Shooting with a truncated series for a quadratic-plus-sextic potential in three dimensions

(a) A particle in three dimensions has H = −∇² + V with V = r⁶ + 2r² (ħ²/2m = 1). E₀ is its lowest energy with angular momentum ℓ = 1. Enclose E₀ with a few terms of a Taylor series.
(b) As in (a), with ℓ = 2.

(a) Writing ψ = rYf(r), with Y a spherical harmonic, makes f a radial function in 5 dimensions, with ∇²f = f″ + 4f′/r and weight r⁴.

Solve (H − E)Pφ = 0 by a series P = Σcₙrⁿ with c₀ = 1, and cut it off, leaving (H − E)Pφ = Rφ. If P > 0 and R ≥ 0, Barta's inequality gives E₀ ≥ E. If R ≤ 0 up to a first zero of P, then Pφ cut off there is a trial state, and E₀ ≤ E.

With E = 19/2 and φ = e^(−7r²/4), n(n + 3)cₙ = (7n − 6)cₙ₋₂ − (41/4)cₙ₋₄ + cₙ₋₈. So c₂ = 8/10 = 4/5 and c₄ = (88/5 − 41/4)/28 = 21/80. Stopping there,
  P = 21r⁴/80 + 4r²/5 + 1 > 0
  R = 21r¹⁰/80 + 4r⁸/5 − 541r⁶/320 + 5r⁴/4 = r⁴(r² − 1)²(21r²/80 + 5/4) + 3r⁸/40 + 35r⁶/64 ≥ 0
so E₀ ≥ 19/2 = 9.5.

With E = 11 and φ = e^(−3r²/2), n(n + 3)cₙ = (6n − 8)cₙ₋₂ − 7cₙ₋₄ + cₙ₋₈. So c₂ = 4/10 = 2/5, c₄ = (32/5 − 7)/28 = −3/140 and c₆ = (−3/5 − 14/5)/54 = −17/270. Stopping there,
  P(2) = 1 + 8/5 − 12/35 − 544/135 < 0
  −R = 17r¹²/270 + 3r¹⁰/140 − 227r⁸/270 + 739r⁶/540 = r⁶(r² − 2)²(17r²/270 + 1033/3780) + r⁸/1890 + 347r⁶/1260 ≥ 0 up to r = 2
so E₀ ≤ 11.

So 9.50 ≤ E₀ ≤ 11.00, a gap of 14% of the height above the bottom of the well. Numerically (uncertified) E₀ ≈ 10.402. On the same scale the lower bound misses it by 8.7%, and the upper by 5.7%.

(b) Writing ψ = r²Yf(r), with Y a spherical harmonic, makes f a radial function in 7 dimensions, with ∇²f = f″ + 6f′/r and weight r⁶.

With E = 14 and φ = e^(−7r²/4), n(n + 5)cₙ = (7n − 7/2)cₙ₋₂ − (41/4)cₙ₋₄ + cₙ₋₈. So c₂ = (21/2)/14 = 3/4 and c₄ = (147/8 − 41/4)/36 = 65/288. Stopping there,
  P = 65r⁴/288 + 3r²/4 + 1 > 0
  R = 65r¹⁰/288 + 3r⁸/4 − 1513r⁶/1152 + 577r⁴/576 = r⁴(r² − 1)²(65r²/288 + 577/576) + 115r⁸/576 + 535r⁶/1152 ≥ 0
so E₀ ≥ 14.

With E = 33/2 and φ = e^(−3r²/2), n(n + 5)cₙ = (6n − 15/2)cₙ₋₂ − 7cₙ₋₄ + cₙ₋₈. So c₂ = (9/2)/14 = 9/28, c₄ = (297/56 − 7)/36 = −95/2016 and c₆ = (−1805/1344 − 9/4)/66 = −439/8064. Stopping there,
  P(2) = 1 + 9/7 − 95/126 − 439/126 < 0
  −R = 439r¹²/8064 + 95r¹⁰/2016 − 5665r⁸/8064 + 14111r⁶/16128 = (439/8064)r⁸(r² − 2)² + (89/336)r⁶(r² − 7/4)² + 55r⁸/8064 + 257r⁶/4032 ≥ 0 up to r = 2
so E₀ ≤ 33/2 = 16.5.

So 14.00 ≤ E₀ ≤ 16.50, a gap of 16% of the height above the bottom of the well. Numerically (uncertified) E₀ ≈ 15.772. On the same scale the lower bound misses it by 11%, and the upper by 4.6%.